Quenched free energy of a disordered Ising chain in a field

Ising spins ± sit on an infinite chain. A step adds a spin, with weight x if it equals the last one, times u if it is + or v if it is −. Steps are independently of type A with (u, v) = (5, 1) or B with (u, v) = (1, 5), equally likely, and x = 2 throughout. Bound γ = lim ⟨ln Z⟩/N = −βf per step.

Bounds are rounded outwards (lower ones down, upper ones up), as are the least and greatest ratios below. Gaps come from the printed numbers.

The state is the last spin, + or −. From the old state (row) to the new (column), the transfer matrices are A = [10 1; 5 2] and B = [2 5; 1 10].

By Jensen, averaging Z itself bounds γ from above: (1/2)A + (1/2)B = [6 3; 3 6] has the characteristic polynomial λ² − 12λ + 27 and top eigenvalue 9, so γ ≤ 2.1973. Multiplying each type's matrix by some c > 0 only adds ⟨ln c⟩ to γ, but can improve this annealed bound (Morita). Here that gains nothing. Such weights on runs of 2, 3 and 4 steps give 2.18671, 2.186341 and 2.1863251. From below, ln Z is convex in the entries' logarithms, so each entry may be replaced by its geometric mean: [4.4721 2.2361; 2.2361 4.4721] has eigenvalue 6.7082, and γ ≥ 1.9033.

End the product of matrices with the column e = (1, 1), which doesn't change γ. A step M after the k steps W multiplies Z by a weighted mean of the ratios of WMe's components to We's, whatever came earlier. So the mean logarithms of the least and greatest ratio bound γ.
k = 0: Ae = (11, 7): 7 to 11; Be = (7, 11): 7 to 11. So ln 7 ≤ γ ≤ ln 11, or 1.945 ≤ γ ≤ 2.398.
k = 1: AAe = (117, 69): 69/7 to 117/11; ABe = (81, 57): 81/11 to 57/7; BAe = (57, 81): 81/11 to 57/7; BBe = (69, 117): 69/7 to 117/11. So (1/2) ln(69/7) + (1/2) ln(81/11) ≤ γ ≤ (1/2) ln(117/11) + (1/2) ln(57/7), or 2.142 ≤ γ ≤ 2.231.
k = 2: AAAe = (1239, 723): 241/23 to 413/39; AABe = (867, 519): 289/39 to 173/23; ABAe = (651, 447): 149/19 to 217/27; ABBe = (807, 579): 269/27 to 193/19; BAAe = (579, 807): 269/27 to 193/19; BABe = (447, 651): 149/19 to 217/27; BBAe = (519, 867): 289/39 to 173/23; BBBe = (723, 1239): 241/23 to 413/39. So 2.177 ≤ γ ≤ 2.195.
k = 3: AAAAe = (13113, 7641): 10.568 to 10.584; AAABe = (9189, 5373): 7.416 to 7.432; AABAe = (6957, 4149): 7.994 to 8.025; AABBe = (8649, 5193): 9.975 to 10.006; ABAAe = (6597, 4509): 10.087 to 10.134; ABABe = (5121, 3537): 7.866 to 7.913; ABBAe = (6057, 4329): 7.476 to 7.506; ABBBe = (8469, 6093): 10.494 to 10.524; BAAAe = (6093, 8469): 10.494 to 10.524; BAABe = (4329, 6057): 7.476 to 7.506; BABAe = (3537, 5121): 7.866 to 7.913; BABBe = (4509, 6597): 10.087 to 10.134; BBAAe = (5193, 8649): 9.975 to 10.006; BBABe = (4149, 6957): 7.994 to 8.025; BBBAe = (5373, 9189): 7.416 to 7.432; BBBBe = (7641, 13113): 10.568 to 10.584. The unrounded ratios give 2.1846 ≤ γ ≤ 2.1881.

Gaps are relative to the plain annealed bound's excess over the last row's midpoint, 0.0110.
k | sequences | γ ≥ | γ ≤ | gap | time
3 | 16 | 2.1846 | 2.1881 | 32% | <0.01 s
4 | 32 | 2.18598 | 2.18666 | 6.2% | <0.01 s
5 | 64 | 2.18625 | 2.18640 | 1.4% | <0.01 s
6 | 128 | 2.186311 | 2.186338 | 0.25% | <0.01 s
7 | 256 | 2.1863218 | 2.1863269 | 0.046% | <0.01 s
8 | 512 | 2.18632385 | 2.18632485 | 0.0091% | <0.01 s

The periodic chain AB = [21 60; 12 45] grows at 2.0667 per step, below γ. Long pure stretches, with eigenvalues 6 + √21 and 6 + √21, give 2.3592, above γ.